A Landau-level droplet of twelve bosons at L = 21 with Coulomb repulsion: bounds from smaller clusters

Twelve bosons in the plane are restricted to one Landau level, with orbitals of angular momentum 0, 1, 2, … and total angular momentum L = 21, which leaves 725 states. A pair of relative angular momentum m (even) has the energy V_m = (2m − 1)!!/(2m)!!, which is 1/r in the lowest level, scaled. Bound the least interaction energy E.

Bounds are rounded outwards (lower ones down, upper ones up), the certificate's constant down, and the first term of each S(x) up. Gaps come from the printed numbers.

The energy is Σ V_m n_m, where n_m ≥ 0 is the mean number of pairs with that m, so conditions on the n_m bound it from below. The m of the 66 pairs sum to 12/2 times the part of L that isn't in the centre of mass, so Σ m n_m ≤ 12·21/2 = 126, a mean m ≤ 21/11. The optimum, on the convex hull of V_m, is n₀ = 3 and n₂ = 63, with V₀ = 1 and V₂ = 3/8, so E ≥ 3·1 + 63·(3/8) → 26.62.

The guiding-centre structure factor at wave number √x is a mean square. Averaged over directions, that says S(x) = 6 exp(x/2) + Σ n_m L_m(x) ≥ 0, with Laguerre's L_m. With the first term rounded up, that optimum has S(1.5) ≈ 12.71 + 3·1.000 + 63·(−0.875) ≈ −39.4. Imposing it at 19 points up to x = 5 gives 35.00, at n₀ ≈ 19.02, n₂ ≈ 30.97 and n₄ ≈ 16.02 (rounded afterwards). The rounded certificate is V_m ≥ 0.787 − 0.113 m + 0.213 L_m(1.5) for m = 0, 2, …, 20, so E ≥ 66·0.787 − 0.113·126 − 0.213·12.71 ≥ 34.99. The unrounded certificate, which isn't printed, proves the stronger 35.00.

Clusters give another bound. Let e_k(M) be the least energy of k particles with angular momentum M. Any k of the twelve have the same energy per pair as the whole, and a mean internal M ≤ 21(k − 1)/11, so the lower convex hull of e_k over all M ≤ 21 bounds that energy. Only M near the mean are listed, but the hull also takes in the others, bounded by diagonalization or by the hull for k − 1.
k = 3, mean M ≤ 42/11: for M = 0 to 8, e₃ ≥ 3, 3, 2.0625, 1.5937, 1.5937, 1.5395, 0.9897, 0.9897, 0.9259. The one internal state at M = 3 has (3 V₀ + 9 V₂)/4. The hull rests on M = 3 and 6, so E ≥ (66/3)·[(8/11)·1.5937 + (3/11)·0.9897] ≥ 31.43.
k = 4, mean M ≤ 63/11: for M = 1 to 10, e₄ ≥ 5.9999, 4.7499, 4.1249, 3.4999, 3.4999, 2.9901, 2.8753, 2.4446, 2.4446, 2.3707. The hull rests on M = 4 and 8, so E ≥ (66/6)·[(25/44)·3.4999 + (19/44)·2.4446] ≥ 33.48.
k = 5, mean M ≤ 84/11: for M = 3 to 12, e₅ ≥ 7.6562, 6.8749, 6.0937, 6.0172, 5.738, 5.028, 4.8664, 4.5121, 4.5121, 4.048. The hull rests on M = 5 and 8, so E ≥ (66/10)·[(4/33)·6.0937 + (29/33)·5.028] ≥ 34.03.
k = 6, mean M ≤ 105/11: for M = 5 to 14, e₆ ≥ 10.3124, 9.3749, 9.3749, 8.6885, 8.2104, 7.7166, 7.596, 7.0676, 7.0676, 6.632. The hull rests on M = 6 and 10, so E ≥ (66/15)·[(5/44)·9.3749 + (39/44)·7.7166] ≥ 34.78.
k = 7, mean M ≤ 126/11: for M = 7 to 16, e₇ ≥ 13.3437, 13.3437, 12.7041, 11.9225, 11.4976, 10.9796, 10.8929, 10.2357, 9.9086, 9.8087. The hull rests on M = 10 and 12, so E ≥ (66/21)·[(3/11)·11.9225 + (8/11)·10.9796] ≥ 35.31.
k = 8, mean M ≤ 147/11: for M = 9 to 18, e₈ ≥ 17.9999, 17.2333, 16.4379, 15.8266, 15.4703, 14.7701, 14.5257, 13.9843, 13.729, 13.1676. The hull rests on M = 12 and 14, so E ≥ (66/28)·[(7/22)·15.8266 + (15/22)·14.7701] ≥ 35.60.

From above, the best single configuration, in the orbitals 0⁵ 3⁷ (exponents are occupations), has n₀, n₂, …, n₁₄ ≈ 25.31, 30.19, 3.94, 6.56, 0, 0, 0, 0 and, from all its unrounded n_m, E ≤ 39.19. Diagonalization gives 21.71, 30.46, 9.26, 4.26, 0.31, 0.004, 6×10⁻⁵, 1×10⁻⁶ and E ≤ 36.69.
bound | largest matrix | E ≥ | gap/36.69 | time
pairs | 1 | 26.62 | 27% | –
pairs and S(x) | 1 | 35.00 | 4.6% | 4 ms
k = 3 | 10 | 31.43 | 14% | 7 ms
k = 4 | 23 | 33.48 | 8.7% | 7 ms
k = 5 | 47 | 34.03 | 7.2% | 9 ms
k = 6 | 110 | 34.78 | 5.2% | 10 ms
k = 7 | 436 | 35.31 | 3.8% | 70 ms
k = 8 | 288 | 35.60 | 3.0% | 30 ms

For L = 18 to 23, the best of these methods, rerun at each L, put E in [38.00, 38.77], [37.19, 38.04], [36.39, 37.11], [35.60, 36.69], [34.81, 35.68], [34.21, 35.32]. So it falls strictly on reaching L = 20, where the lowest state can't be a centre-of-mass excitation.